12 + 4 + 3 unequal charges on the sphere S² with the Gaussian core exp(−3r²)

19 classical particles lie on the unit sphere in ℝ³: 12 of kind A with charge q = 1, 4 of kind B with charge q = 3 and 3 of kind C with charge q = 4. A pair at chord distance r has the energy qq′ times exp(−3r²). Enclose the lowest total energy E₀.

Bounds are rounded outwards (lower ones down, upper ones up). Unless stated otherwise, gaps come from the printed bounds.

With t = x·y = 1 − r²/2, two unit charges have f(t) = exp(6t − 6). The zonal polynomials of S² are P₁ = t, P₂ = (3t² − 1)/2, P₃ = (5t³ − 3t)/2, P₄ = (35t⁴ − 30t² + 3)/8, … By the addition theorem, Σ_ij z_i z_j P_k(t_ij) ≥ 0 for any weights z.

First take z = q. Then any h = Σ c_k P_k ≤ f with c₁, c₂, … ≥ 0 gives E₀ ≥ [1296c₀ − 96h(1)]/2, as Σq = 36 and Σq² = 96. That is the Delsarte–Yudin problem for M = 27/2 ≈ 13.5 equal particles. If their low multipoles vanished, a particle's partners would have Σ t^j = M⟨t^j⟩ − 1, with the uniform average ⟨t^j⟩, that is −1, 3.5, −1, 1.7, −1, 0.9286, … The best h of degree m touches f at the nodes t of their Gauss or Radau rule, with weights w, and proves 48 Σ w f. The table uses the unrounded t and w.
m | t (w) | f(t) | lower bound
1 | −2/25 (12.5) | 0.001534 | 0.9
2 | −1 (3.05), 5/23 (9.45) | 6.144×10⁻⁶, 0.009135 | 4.1
3 | −0.629 (5.95), 0.418 (6.55) | 5.693×10⁻⁵, 0.03052 | 9.61
4 | −1 (1.23), −0.409 (5.89), 0.489 (5.39) | 6.144×10⁻⁶, 0.0002130, 0.04661 | 12.11
5 | −0.874 (2.27), −0.301 (5.2), 0.508 (5.02) | 1.312×10⁻⁵, 0.0004080, 0.05210 | 12.66

A single h touches f at the same t for all pairs, whatever their charges. Instead give pairs of the kinds a and b their own h_ab = c_ab + Σ G_k[a, b] P_k ≤ f. If the matrices G_k are positive semidefinite, each multipole term T_k = ½ Σ_ij q_i q_j G_k[a_i, a_j] P_k(t_ij) is nonnegative, and E is a constant plus Σ_pairs qq′(f − h_ab) + Σ T_k. A certificate of degree 3, checked in interval arithmetic, is
h_AA = 0.03957 + 0.1359 P₁ + 0.1324 P₂ + 0.101 P₃
h_AB = 0.03632 + 0.1028 P₁ + 0.0974 P₂ + 0.0598 P₃
h_AC = 0.03397 + 0.0914 P₁ + 0.085 P₂ + 0.0486 P₃
h_BB = 0.03055 + 0.0778 P₁ + 0.0718 P₂ + 0.0362 P₃
h_BC = 0.02807 + 0.0692 P₁ + 0.0626 P₂ + 0.0295 P₃
h_CC = 0.02565 + 0.0616 P₁ + 0.0547 P₂ + 0.0241 P₃
The G_k pass an exact positivity test, with determinants 1.5×10⁻¹⁰, 1.9×10⁻⁹, 4.2×10⁻⁹. The constant is qq′c_ab for each pair, less ½q² Σ_k G_k[a, a] for each particle:
E₀ ≥ 66 × 0.03957 + 144 × 0.03632 + 144 × 0.03397 + 54 × 0.03055 + 144 × 0.02807 + 48 × 0.02565 − 6 × 0.3693 − 18 × 0.1858 − 24 × 0.1404 = 10.72656.

Semidefinite programs give the best certificates. The middle columns are the dual optimum's nearest shell with at least 0.05 partners, as t (partners), and are uncertified.
degree | A around A | A around B | A around C | B around B | B around C | C around C | lower bound | seconds
1 | −0.0002 (11) | −0.05 (12) | −0.07 (12) | −0.1 (3) | −0.12 (4) | −0.139 (2) | 0.9 | 0.09
2 | 0.33 (8.97) | 0.258 (8.61) | 0.231 (8.42) | 0.187 (2.7) | 0.16 (2.79) | 0.133 (2) | 4.4 | 0.1
3 | 0.571 (6.78) | 0.47 (5.72) | 0.429 (4.74) | 0.378 (1.14) | 0.34 (3) | 0.303 (1.04) | 10.75 | 0.2
5 | 0.76 (4.21) | 0.564 (3.14) | 0.489 (4.74) | 0.46 (2.59) | 0.406 (1.02) | 0.358 (1.85) | 15.370 | 0.3
7 | 0.784 (3.96) | 0.573 (3.21) | 0.526 (1.45) | 0.467 (1.3) | 0.426 (2.36) | 0.387 (1.84) | 15.844 | 0.4
12 | 0.796 (3.72) | 0.566 (2.97) | 0.501 (1.51) | 0.481 (1.51) | 0.433 (2.17) | 0.39 (2) | 15.903 | 0.9
20 | 0.796 (3.71) | 0.568 (2.87) | 0.502 (1.49) | 0.48 (1.55) | 0.433 (2.16) | 0.39 (2) | 15.905 | 1.5

The best of 800 numerical descents (point group C1) has its nearest pairs in these ranges (up to four in a row).
pairs | t (partners) | energy of all such pairs
A around A | 0.88 to 0.67 (3.67), 0.61 (0.17), 0.53 to 0.2 (3.5), 0.1 to 0.005 (0.67) | 6.7057
A around B | 0.64 to 0.54 (2.75), 0.25 (0.25), 0.17 to 0.16 (0.5), 0.07 to −0.04 (2.5) | 3.2553
A around C | 0.57 to 0.54 (1.33), 0.46 (0.33), 0.11 (0.33), 0.04 to −0.02 (1) | 1.3950
B around B | 0.49 to 0.46 (1.5), −0.31 (0.5), −0.42 (0.5), −0.98 (0.5) | 1.1854
B around C | 0.44 to 0.41 (2), −0.45 to −0.57 (2) | 2.3081
C around C | 0.4 to 0.37 (2) | 1.1925
So 15.905 ≤ E₀ ≤ 16.042. Relative to the upper bound, the gap is 21% with a single h of degree 5, and with matrices 94% at degree 1, 73% at 2, 33% at 3, 4.2% at 5, 1.2% at 7, 0.87% at 12 and 0.85% at 20.

From unrounded values, the last gap comes from f − h on AB pairs (20%), T₃ (18%), f − h on AC pairs (15%), T₇ (9%) and other terms, each no larger (38% in all). In the degree-20 certificate, the top eigenvectors of G₁, G₂, …, times the charges, weight a C 2.71, 2.52, 2.11, 1.49, 0.56, −0.5, −1.24, −1.6 times as much as an A, against the charge ratio 4.